Rotating before bounding: four Pauli strings on four qubits

Each site has a spin ½ with Pauli matrices X, Y, Z, and a string is a product of these. Enclose the lowest eigenvalue E₀ of
  (a) H = 2Z₂ + Z₄ − 3X₁Y₃ + 4X₁Z₃Y₄
  (b) H = −Z₂ + Z₄ + X₁Y₃ − 2X₁Z₃Y₄
  (c) H = −3Z₂ + 3Z₄ − 3X₁Y₃ − 2X₁Z₃Y₄

Bounds, including intermediate ones, are rounded outwards (lower ones down, upper ones up). Percentages come from the rounded numbers as printed.

(a) A sum Σ aP of mutually anticommuting strings squares to Σ a², so it is at least −√(Σ a²). Splitting the terms into such groups,
  −3X₁Y₃ + 4X₁Z₃Y₄ ≥ −√(9 + 16) = −5
  2Z₂ + Z₄ ≥ −3 (term by term)
and E₀ ≥ −8.

A unitary U = exp(iθG/2) keeps the spectrum but changes this bound, so G and θ can be chosen to improve it. A string P that anticommutes with G becomes U†PU = cP + i·sPG, where c = cos θ and s = sin θ. G = X₃Y₄ with c = 0.6, s = 0.8 sends
  Z₄ → 0.6Z₄ + 0.8X₃X₄, −3X₁Y₃ → −1.8X₁Y₃ − 2.4X₁Z₃Y₄, 4X₁Z₃Y₄ → 2.4X₁Z₃Y₄ − 3.2X₁Y₃
and gives H′ = 2Z₂ + 0.6Z₄ + 0.8X₃X₄ − 5X₁Y₃.

Grouping again,
  2Z₂ ≥ −2
  −5X₁Y₃ + 0.8X₃X₄ ≥ −5.064
  0.6Z₄ ≥ −0.6
so E₀ ≥ −7.664.

For an upper bound, use the rotated H and take the uniform mixture with Z₂ = Z₄ = −1, X₁Y₃ = 1. Only products of the fixed strings have nonzero means, so ⟨X₃X₄⟩ = 0. This gives ⟨H′⟩ = 2·(−1) + 0.6·(−1) − 5 = −7.6.

Hence −7.664 ≤ E₀ ≤ −7.6, a gap of 0.84% of the trial energy's depth below the spectrum's mean (at 0). Numerically (uncertified) E₀ ≈ −7.6569, so the upper bound has 89% of the slack.

(b) Grouping the terms,
  Z₄ − 2X₁Z₃Y₄ ≥ −√(1 + 4) = −√5
  −Z₂ + X₁Y₃ ≥ −2 (term by term)
and E₀ ≥ −2 − √5 ≥ −4.2361.

G = X₁Z₃X₄ with c = 0.96, s = 0.28 sends
  Z₄ → 0.96Z₄ − 0.28X₁Z₃Y₄, X₁Y₃ → 0.96X₁Y₃ − 0.28X₃X₄, −2X₁Z₃Y₄ → −1.92X₁Z₃Y₄ − 0.56Z₄
and gives H′ = −Z₂ + 0.4Z₄ − 2.2X₁Z₃Y₄ + 0.96X₁Y₃ − 0.28X₃X₄.

Grouping again,
  −Z₂ ≥ −1
  0.96X₁Y₃ − 2.2X₁Z₃Y₄ ≥ −2.401
  −0.28X₃X₄ + 0.4Z₄ ≥ −0.489
so E₀ ≥ −3.89.

For an upper bound, use the original H and start from the uniform mixture with Z₂ = 1, X₁Y₃ = Z₄ = −1. Apply U for
  G = X₃Y₄, c₁ = 21/29, s₁ = 20/29
Only products of the fixed strings have nonzero means in the starting state, so ⟨Z₂⟩ = 1, ⟨Z₄⟩ = ⟨X₁Y₃⟩ = −c₁ = −21/29, ⟨X₁Z₃Y₄⟩ = s₁ = 20/29. This gives ⟨H⟩ = −1 − 21/29 − 21/29 − 2·(20/29) = −111/29 ≤ −3.8275.

Hence −3.89 ≤ E₀ ≤ −3.8275, a gap of 1.6% of the trial energy's depth below the spectrum's mean (at 0). Numerically E₀ ≈ −3.8284, so the lower bound has 99% of the slack.

(c) Grouping the terms,
  3Z₄ − 2X₁Z₃Y₄ ≥ −√(9 + 4) = −√13
  −3Z₂ − 3X₁Y₃ ≥ −6 (term by term)
and E₀ ≥ −6 − √13 ≥ −9.6056.

G = X₁Z₃X₄ with c = 0.6, s = −0.8 sends
  3Z₄ → 1.8Z₄ + 2.4X₁Z₃Y₄, −3X₁Y₃ → −1.8X₁Y₃ − 2.4X₃X₄, −2X₁Z₃Y₄ → −1.2X₁Z₃Y₄ + 1.6Z₄
and gives H′ = −3Z₂ + 3.4Z₄ + 1.2X₁Z₃Y₄ − 1.8X₁Y₃ − 2.4X₃X₄.

Grouping again,
  −3Z₂ ≥ −3
  −1.8X₁Y₃ + 1.2X₁Z₃Y₄ ≥ −2.164
  −2.4X₃X₄ + 3.4Z₄ ≥ −4.162
so E₀ ≥ −9.326.

For an upper bound, use the original H and take these blocks side by side (unnormalized, with Z = 1 on ↑):
  −i|↑↑↑⟩ − 5i|↑↑↓⟩ + i|↑↓↑⟩ + 6i|↑↓↓⟩ − |↓↑↑⟩ + 6|↓↑↓⟩ − |↓↓↑⟩ + 5|↓↓↓⟩ on sites 1, 3 and 4, with ⟨Z₄⟩ = −59/63, ⟨X₁Y₃⟩ = 59/63, ⟨X₁Z₃Y₄⟩ = 22/63
  |↑⟩ on site 2, with ⟨Z₂⟩ = 1
A term's mean is the product of its parts' means in the blocks. This gives ⟨H⟩ = −3 + 3·(−59/63) − 3·(59/63) − 2·(22/63) = −587/63 ≤ −9.3174.

Hence −9.326 ≤ E₀ ≤ −9.3174, a gap of 0.092% of the trial energy's depth below the spectrum's mean (at 0). Numerically E₀ ≈ −9.32456, so the upper bound has 83% of the slack.